Two electrons and a fixed charge of −0.5 in a trap, lowest ³Pᵉ state: finding a lower bound with a short, complete proof

Electrons 1 and 2 move around a fixed centre of charge −0.5. Their distances from it are a and b, and from each other u, and ∇ acts on the coordinates of both. A harmonic trap of frequency 2 pulls both towards the centre. E is the lowest level with orbital angular momentum 1 and even parity. In atomic units
  H = −∇²/2 + V, with V = 1/(2a) + 1/(2b) + 1/u + 2a² + 2b².
A large variational calculation gives a computed E, which guides the searches but is not used in the proofs. The task is to prove a lower bound without a basis set, and to find an upper bound.

The configurations are |a − b| ≤ u ≤ a + b. The cosines of the triangle's angles at 1, 2 and the centre are c₁ = (a² + u² − b²)/(2au), c₂ = (b² + u² − a²)/(2bu) and c = (a² + b² − u²)/(2ab). The Cartesian coordinates x₁, y₁, x₂, y₂ are measured from the centre. The lowest state with angular momentum 0 about the z axis is unique and has no nodes beyond those that its symmetry forces, so it is χ times a function of a, b and u that is symmetric in a and b, where χ = x₁y₂ − y₁x₂. As ∇²χ = 0, ∇²(χf) = χΔf, where Δf = ∇²f + 2∇χ·∇f/χ. Then
  |∇a|² = 1, |∇b|² = 1, |∇u|² = 2, ∇a·∇b = 0, ∇a·∇u = c₁, ∇b·∇u = c₂, Δa = 4/a, Δb = 4/b, Δu = 8/u.

The local energy of φ = χ exp(−S) is
  W = Hφ/φ = V + ΔS/2 − |∇S|²/2.
For any state ψ of this form, integration by parts gives ⟨ψ|H − W|ψ⟩ = ∫|∇ψ − ψ∇φ/φ|²/2 ≥ 0, so E ≥ inf W (Barta's inequality). Here S must be finite inside the region. It may have cusps, but no kink across a surface, which would add a delta function to W. To be checked by hand, the proof must be short, so allow at most 45 terms in the numerator of W minus a constant, as one fraction in a, b and u. Limits are for ε → 0⁺. Proved bounds are rounded outwards.

A beam search adds simple terms to S one at a time, within that limit, with constants sized from the variational calculation. At each step it keeps up to three forms of S, judged by their gap to the computed E and the length of the numerator, and in all it tries about 25. The steps below retrace the winning form, and show in hindsight that all but the last fall short of the final bound. Each new term is compared with others that are picked afterwards, from those that do clearly worse, or from the best few of those that are too long for the search.

Start with S = α(a + b) + β(a² + b²), for which
  W = (4α + 1)/(2a) + (4α + 1)/(2b) + 1/u + 10β + 2a² + 2b² − (α + 2βa)²/2 − (α + 2βb)²/2.
A search over simple configurations finds a few that bound inf W from above.
  At a = 1.25, b = 0.75, u = 2 (in line on opposite sides of the centre), W is W₁ = −α² − 4αβ − 17β²/4 + 64α/15 + 10β + 349/60.
  At a = 3, b = 2, u = 2 (41° apart as seen from the centre), W is W₂ = −α² − 10αβ − 26β² + 5α/3 + 10β + 323/12.
So inf W ≤ 29W₁/30 + W₂/30 = −α² − 21αβ/5 − 199β²/40 + 209α/50 + 10β + 163/25, which is concave. Whatever the coefficients, that is at most 11.55.

Some candidates for a term γf, with all the coefficients optimized (computed):
  f | terms in the numerator | best γ | inf W
  ln(3 + a − b + u) + ln(3 − a + b + u) | 115 | −0.27 | 11.696
  u²/(1 + u) | 47 | −0.13 | 11.640
  u | 15 | −0.12 | 11.657
  ab/(a + b) | 29 | −0.075 | 11.484
The winning form has f = u, for which Δf = 8/u, so that S = α(a + b) + β(a² + b²) + γu.
The optimum has α ≈ −0.117, β ≈ 1.00 and γ ≈ −0.119. To leave room to round the coefficients, aim for E ≥ 11.64. No short proof of that is found, so settle for E ≥ 11.6. The best bound proved along the way is E ≥ 11.64, with S = −(a + b)/8 + a² + b² − u/8, but its proof is not short enough to check by hand.

Round the coefficients to fractions one at a time, optimizing the rest again. Repeat with larger denominators, and keep the shortest proof found. With S = −(a + b)/8 + a² + b² − u/8,
  ∂S/∂a = 2a − 1/8
  ∂S/∂b = 2b − 1/8
  ∂S/∂u = −1/8
  ΔS = −1/(2a) − 1/(2b) − 1/u + 20
Multiply W − 11.6 by D = 640abu, which is positive, one part at a time:
  D(V − 11.6) = 640ab + 320au + 320bu − 7424abu + 1280a³bu + 1280ab³u
  DΔS/2 = −320ab − 160au − 160bu + 6400abu
  D|∇S|²/2 = 5abu(16a − 1)² − 5b(16a − 1)(a² − b² + u²) + 5abu(16b − 1)² − 5a(16b − 1)(−a² + b² + u²) + 10abu
    = −5a³ + 5a²b + 5ab² + 20abu + 5au² − 5b³ + 5bu² − 160a²bu − 160ab²u − 160abu² + 1280a³bu + 1280ab³u
  N = D(W − 11.6) = 320ab + 160au + 160bu + 5a³ − 5a²b − 5ab² − 1044abu − 5au² + 5b³ − 5bu² + 160a²bu + 160ab²u + 160abu²
W is lowest near a = 0.97, b = 0.97, u = 1.5, so try simple squares, including some that are small there, along with factors that can't be negative in any configuration, and choose among them by linear programming:
  N = 71ab(3 − 2u)²/2 + 159bu(1 − a)² + 160au(1 − b)² + 5(a + b − u)(b − a)² + 5u(a + b)(a + b − u) + ab/2 + bu + a²bu + 18abu²
In the final forms, every term is a product of squares and of factors that are nonnegative in the allowed ranges, so W ≥ 11.6 everywhere, and E ≥ 11.6.

For an upper bound, try ψ = χP exp(−S), with S = α(a + b) + βu and P a polynomial. With the parameters optimized (computed), a constant polynomial gives 12.811. Add up to three more terms, one at a time, for as long as each closes at least 5% of the gap to the computed E and leaves the working short.
For the first of them, six candidates are tried. The best, and a few of those that do clearly worse, would give:
  u: 12.612
  a + b: 12.381
  (a − b)²: 12.447
  ab: 12.027
  au + bu: 12.425
Keep ab.
The other five are tried for the next term. The best, a + b, would give 12.021, which gains too little, so it is not kept.

Take S = 13(a + b)/4 and P = 1 − 10ab. By the variational principle E ≤ ⟨WP² + |∇P|²/2⟩/⟨P²⟩, where ⟨X⟩ is the mean of X with weight |χ|² exp(−2S). Here
  W = V + ΔS/2 − |∇S|²/2 = 7/a + 7/b + 1/u − 169/16 + 2a² + 2b²
  P² = 1 − 20ab + 100a²b²
  |∇P|²/2 = 50a² + 50b²
Put a = q + v, b = q + w and u = v + w. The volume element times |χ|² is proportional to qvw(q + v)(q + v + w)(q + w)(v + w), with q from 0 to ∞, v from 0 to ∞ and w from 0 to ∞. Every integrand is then a polynomial times an exponential, and ∫qⁿ exp(−kq) = n!/kⁿ⁺¹.
With the exact means, ⟨P²⟩ ≈ 39.5841 and ⟨WP² + |∇P|²/2⟩ ≈ 476.512, which proves E ≤ 12.038.

Together, 11.6 ≤ E ≤ 12.038, a window of 0.438.